How much frustration a ferromagnet on a bond-depleted face-centred cubic lattice survives, J = (−1, −1, J₃)

Spins 1/2 sit on an infinite face-centred cubic lattice with 1/3 of its bonds removed. Its 3D cell has four sites (A1 to A4), and A2(1,0,0) is A2 shifted by (1,0,0) cells. Each cell's 16 bonds form three symmetry classes:
class 1, J₁ = −1: A1–A2, A1–A2(1,0,0), A1–A2(0,−1,0), A1–A2(1,−1,0), A3–A4, A3–A4(1,0,0), A3–A4(0,−1,0), A3–A4(1,−1,0) (making sheets)
class 2, J₂ = −1: A1–A3, A1–A3(1,1,0), A2–A4(1,0,1), A2–A4(0,1,1) (making chains)
class 3, J₃ > 0: A1–A1(1,0,0), A2–A2(1,0,0), A3–A3(1,0,0), A4–A4(1,0,0) (making chains)
H = Σ J Sᵢ·Sⱼ counts each bond once, with ħ = 1. Bound J₃*, the largest J₃ at which the fully polarized state is a ground state.

Bounds are rounded outwards (lower ones down, upper ones up). Gaps and percentages come from the printed bounds.

Let p₁, p₂, p₃ average the singlet projector Π = 1/4 − S·S by class. A cell's energy exceeds the polarized state's by 8p₁ + 4p₂ − 4J₃p₃. Three spins obey aΠ₁₂ + bΠ₂₃ ≥ Π₁₃/(1/a + 1/b) for a, b > 0, like conductances in series. The path A1–A2(1,0,0)–A1(1,0,0) spans a class-3 bond. Sharing each ferromagnetic coupling among that path's symmetry copies gives 1 to each of its two class-1 bonds. So J₃* ≥ 1/(2 × 1) = 1/2.

To test magnons of long wavelength, tilt the spins by small angles proportional to u = 0, 1, 1, 2 on A1, A2, A3, A4, growing by −2, 0 and 0 per cell along the axes. A bond's Π is then proportional to (Δu)², and by class Σ(Δu)² is 8 × 1² = 8, 4 × 1² = 4 and 4 × 2² = 16. So J₃* ≤ (8 + 4)/16 = 3/4 = 0.75.

A search for compact bound states of two, three or four magnons found none that beats one magnon.

Spread the coefficients of 8p₁ + 4p₂ − 4J₃p₃ over a cluster to make an operator W, perhaps with added terms whose weights cancel over equivalent places. If W ≥ 0, then summing its symmetry copies shows that no state lies below the polarized one, so J₃* ≥ J₃. Here are six of 50 clusters tried with tuned weights, each the best trade-off of bound and simplicity in its size range, except V, picked as a weaker contrast:
I, a triangle with three of its 15 neighbours: A1, A2, A1(−1,0,0), A2(1,0,0), A1(0,1,0), A3(0,1,0)
II, A1 with six of its eight neighbours and one further site: A1, A2, A2(1,−1,0), A4(1,0,1), A1(1,0,0), A1(−1,0,0), A2(1,0,0), A2(0,−1,0)
III, a triangle with eight of its 15 neighbours: A1, A2, A1(−1,0,0), A2(0,−1,0), A2(1,0,0), A2(1,−1,0), A1(1,0,0), A1(0,1,0), A3(0,1,0), A4(1,0,1), A2(−1,0,0)
IV, a class-1 bond with nine of its twelve neighbours and two further sites: A1, A2, A1(−1,0,0), A2(1,0,0), A1(0,1,0), A1(−1,1,0), A2(−1,0,0), A2(0,−1,0), A1(1,0,0), A2(1,−1,0), A4(1,0,1), A4(0,0,1), A3(0,1,0)
V, a square with eight of its 20 neighbours and one further site: A1, A3, A4(1,0,0), A3(1,1,0), A2, A2(1,−1,0), A4(1,0,1), A3(1,0,0), A3(0,1,0), A1(1,0,0), A1(−1,0,0), A4, A4(2,0,0)
VI, a class-1 bond with ten of its twelve neighbours and two further sites: A1, A2, A1(−1,0,0), A2(1,0,0), A1(0,1,0), A1(−1,1,0), A2(−1,0,0), A2(0,−1,0), A1(1,0,0), A2(1,−1,0), A4(1,0,1), A3(1,1,0), A3(0,1,0), A4(0,0,1)
The table has the best J₃ at which a search by Newton's method certified each, to 0.001, with the number of free weights in brackets.
cluster | sites | equal weights | tuned weights | added pair terms | added four-site terms | gap relative to 0.750 | seconds
I | 6 | 0.513 | 0.554 (6) | none free | 0.554 (7) | 26% | 0.2
II | 8 | 0.583 | 0.620 (4) | 0.631 (5) | 0.632 (8) | 16% | 0.7
III | 11 | 0.489 | 0.645 (17) | 0.661 (36) | not run | 12% | 7
IV | 13 | 0.451 | 0.664 (23) | 0.674 (55) | not run | 10% | 51
V | 13 | 0.548 | 0.636 (9) | 0.655 (21) | not run | 13% | 15
VI | 14 | 0.463 | 0.669 (25) | 0.680 (67) | not run | 9.3% | 59

At J₃ = 0.63, number the sites of V from 1 to 13 and share out these weights evenly:
Π, class 1, total 8: 0.3 over 1–5, 1–6; 2.3 over 2–3, 3–4; 0.9 over 2–12, 4–13; 2.9 over 3–8, 3–9; 0.3 over 5–11, 6–10; 1.3 over 8–13, 9–12
Π, class 2, total 4: 2.2 over 1–2, 1–4; 0.2 over 5–7, 6–7; 1.6 over 8–10, 9–11
Π, class 3, total −2.52: −0.6 over 1–10, 1–11; −0.8 over 2–8, 4–9; −1.12 over 3–12, 3–13
Interval Cholesky factorization proves W ≥ 0.010 outside the polarized multiplet, where it vanishes, so J₃* ≥ 0.63. The table's 0.636 comes from a separate certificate at that J₃, with the weights tuned to seven decimals.

The best lower bound is the table's entry for VI with added pair terms, whose certificate isn't printed. So 0.680 ≤ J₃* ≤ 0.750. Cluster VI closes 72% of the distance from 0.5 to 0.750. No state tried beats the single magnon's 0.750, but the bounds leave room for one.